Quantum free energy of three oscillators with biquadratic couplings at T = 1/2

With ħ and Boltzmann's constant 1, H = (p_x² + p_y² + p_z²)/2 + V on the whole of space, and V = (1/2)x² + y² + (9/2)z² + (1/2)x²y² + (1/2)y²z² + (1/2)x²z². Bound F = −T ln Z, where Z = tr e^(−H/T).

Bounds are rounded outwards (lower ones down, upper ones up), and the gaps between them come from the printed numbers.

Take a Gaussian state centred at 0 with covariances [1/2, 0, 0; 0, 1/3, 0; 0, 0, 1/6] in position and [3/4, 0, 0; 0, 7/8, 0; 0, 0, 3/2] in momentum. By Wick, ⟨x²y²⟩ = 1/6, ⟨x²z²⟩ = 1/12, ⟨y²z²⟩ = 1/18, ⟨x²⟩ = 1/2, ⟨y²⟩ = 1/3 and ⟨z²⟩ = 1/6, so ⟨H⟩ = 25/16 + 1/12 + 1/24 + 1/36 + 1/4 + 1/3 + 3/4 = 439/144. The covariances' product has eigenvalues (n + ½)² = 1/4, 7/24, 3/8, and those Bose occupations give the entropy S = Σ[(n + 1)ln(n + 1) − n ln n] ≈ 0.53385. Any state has ⟨H⟩ − TS ≥ F (Gibbs–Bogoliubov), so F ≤ 2.7817.

Oscillator states |n,m,l⟩ of frequencies 4/3, 5/3 and 3 have ⟨H⟩ = (9/40)nm + (1/8)nl + (1/10)ml + (73/60)n + (383/240)m + (249/80)l + 57/20, whose lowest values are 2.850, 4.067, 4.446, 5.283, 5.888, 5.963, 6.042. By Peierls's inequality their Boltzmann factors sum to at most Z, so all those with n, m, l ≤ 9 together give F ≤ 2.7829.

From below, V = (1/2)x² + y² + (9/2)z² + P with P = (1/2)(xy)² + (1/2)(yz)² + (1/2)(xz)² ≥ 0. Dropping P lowers every level, and leaves a harmonic well with floor 0 and ω² = 1, 2, 9. The floor plus Σ T ln(2 sinh(ω/2T)), about 0.42729 + 0.67664 + 1.49876, gives F ≥ 2.6026.

Now keep P, and let Π project on the harmonic well's states of few quanta. The levels of ΠHΠ bound F from above. Replacing P by the smaller PΠ(ΠPΠ)⁻¹ΠP (Bazley–Fox) bounds it from below, and changes only finitely many harmonic levels, so the rest sum exactly. Gaps are relative to the estimated mean energy above V's minimum, Δ ≈ 3.03.
quanta | states | F ≥ | F ≤ | gap/Δ | time
1 | 4 | 2.754 | 2.811 | 1.9% | <0.01 s
2 | 10 | 2.766 | 2.787 | 0.69% | <0.01 s
3 | 20 | 2.7710 | 2.7777 | 0.22% | 0.01 s
4 | 35 | 2.7722 | 2.7741 | 0.063% | 0.02 s
6 | 84 | 2.77262 | 2.77292 | 0.0099% | 0.05 s
8 | 165 | 2.772675 | 2.772715 | 0.0013% | 0.2 s
11 | 364 | 2.7726837 | 2.7726860 | 7.6×10⁻⁵% | 0.7 s
14 | 680 | 2.7726841 | 2.7726844 | 9.9×10⁻⁶% | 3 s
With 35 states the first levels lie in [2.8421, 2.8426], [4.039, 4.047], [4.428, 4.437], [5.20, 5.23], [5.84, 5.88], [5.954, 5.959], [6.00, 6.03].

These are the bounds on F over a range of temperatures, with each simple method's parameters chosen anew.
T | harmonic: F ≥ | 680 states | Gaussian: F ≤ | Peierls: F ≤
1 | 1.918 | [2.225, 2.226] | 2.254 | 2.248
1/2 | 2.602 | [2.772, 2.773] | 2.782 | 2.783
1/4 | 2.701 | [2.839, 2.840] | 2.847 | 2.844
1/8 | 2.707 | [2.842, 2.843] | 2.849 | 2.847